12 repelling beads joined by 11 springs into a star with arms of 2, 2, 2 and 5 springs

Classical beads a to l move in three dimensions. Each of the springs ab, bc, cd, cf, ch, de, fg, hi, ij, jk, kl has the energy r²/2, and each of the 66 pairs of beads adds 1/r, r being their distance. Springs can cross. Enclose the lowest energy E₀.

Bounds are rounded outwards (lower ones down, upper ones up), the best c down, and energies in other dimensions up. Gaps come from the printed bounds.

For any w > 0, 1/r ≥ m(w) − wr²/2 with m = (3/2)w^(1/3), and equality at w = 1/r³. Giving each pair a weight w leaves Σ m(w) plus a quadratic form in the positions, with the matrix Ω = L − L(w), where L is the springs' graph Laplacian and L(w) that of the weights. So Ω ⪰ 0 proves E₀ ≥ Σ m(w).

Equal weights. The degrees are 1, 2, 4, 2, 1, 2, 1, 2, 2, 2, 2, 1, and det(λ − L) = λ(λ − 2)(λ² − 3λ + 1)²(λ⁶ − 14λ⁵ + 72λ⁴ − 168λ³ + 176λ² − 70λ + 6). Its lowest nonzero root, 0.115965, must cover the eigenvalue 12w of L(w), so w = 0.009663 (rounded down) and E₀ ≥ 21.08.

Paths. There are 11, 13, 15, 11, 7, 6, 3 pairs at graph distances D = 1, 2, 3, 4, 5, 6, 7. Try w = c/D³. By Cauchy–Schwarz a pair's r² is at most D times the sum of r² along a shortest path, so it loads each spring there by c/D², shared equally among such paths. The loads, divided by c, are
ch: 1 + 4/4 + 7/9 + 7/16 + 7/25 + 6/36 + 3/49 = 3.7232
bc cd cf: 1 + 4/4 + 6/9 + 4/16 + 2/25 + 2/36 + 1/49 = 3.0726
hi: 1 + 2/4 + 5/9 + 8/16 + 7/25 + 6/36 + 3/49 = 3.0634
ij: 1 + 2/4 + 3/9 + 5/16 + 7/25 + 6/36 + 3/49 = 2.6537
jk: 1 + 2/4 + 2/9 + 2/16 + 4/25 + 6/36 + 3/49 = 2.2351
ab de fg: 1 + 1/4 + 3/9 + 3/16 + 1/25 + 1/36 + 1/49 = 1.859
kl: 1 + 1/4 + 1/9 + 1/16 + 1/25 + 3/36 + 3/49 = 1.6082
Loads up to 1 keep Ω ⪰ 0, so c ≈ 0.2686. The unrounded c gives m ≈ 0.9678, 0.4839, 0.3226, 0.2420, 0.1936, 0.1613, 0.1383 and E₀ ≥ 27.17. Testing Ω directly allows c = 0.3694, for 30.22.

Free weights. E is convex in the Gram matrix of the beads, so its minimum in 11 dimensions is easy to find, and its unrounded distances give the best w, here rounded down.
pairs | D | r | w | m
ab de fg | 1 | 1.203 | 0.574 | 1.2466
bc cd cf | 1 | 1.522 | 0.283 | 0.9848
ch | 1 | 1.700 | 0.203 | 0.8816
hi | 1 | 1.499 | 0.296 | 0.9997
ij | 1 | 1.398 | 0.366 | 1.0730
jk | 1 | 1.304 | 0.45 | 1.1495
kl | 1 | 1.143 | 0.669 | 1.3119
ac ce cg | 2 | 2.724 | 0.0494 | 0.5504
bd bf df | 2 | 2.408 | 0.0715 | 0.6226
bh dh fh | 2 | 2.704 | 0.0505 | 0.5544
ci | 2 | 3.200 | 0.0305 | 0.4687
hj | 2 | 2.897 | 0.0411 | 0.5177
ik | 2 | 2.702 | 0.0506 | 0.5548
jl | 2 | 2.447 | 0.0682 | 0.6128
ad af be bg dg ef | 3 | 3.429 | 0.0248 | 0.4374
ah eh gh | 3 | 3.770 | 0.0186 | 0.3974
bi di fi | 3 | 4.064 | 0.0148 | 0.3683
cj | 3 | 4.597 | 0.0102 | 0.3253
hk | 3 | 4.201 | 0.0134 | 0.3563
il | 3 | 3.845 | 0.0175 | 0.3894
ae ag eg | 4 | 4.281 | 0.0127 | 0.3500
ai ei gi | 4 | 5.000 | 0.008 | 0.3000
bj dj fj | 4 | 5.399 | 0.00635 | 0.2778
ck | 4 | 5.902 | 0.00486 | 0.2541
hl | 4 | 5.344 | 0.00655 | 0.2807
aj ej gj | 5 | 6.253 | 0.00408 | 0.2397
bk dk fk | 5 | 6.668 | 0.00337 | 0.2249
cl | 5 | 7.045 | 0.00286 | 0.2129
ak ek gk | 6 | 7.469 | 0.00239 | 0.2006
bl dl fl | 6 | 7.789 | 0.00211 | 0.1924
al el gl | 7 | 8.556 | 0.00159 | 0.1751
Ω has the diagonal 0.267, 0.873, 2.751, 0.873, 0.267, 0.873, 0.267, 1.233, 1.171, 1.033, 0.795, 0.225, and exact elimination finds only the positive pivots 0.267, 0.193, 0.637, 0.609, 0.002, 0.546, 0.001, 0.306, 0.250, 0.162, 0.02. So E₀ ≥ 32.067. Weights of 14 digits (0.02 s) give 32.086894, and with the best of 150 descents in 3D,
32.086894 ≤ E₀ ≤ 32.086895.

Relative to the upper bound, the gap is 34% with equal weights, 15% with paths, 5.8% with the best c and under 0.0001% with free weights. The relaxed optimum spans 3 dimensions (numerically), with Σx² = 99.3, 12.1, 12.1 along its principal axes. The best energies found in 1D (50.9240) and in 2D (32.3965) obey the same bound.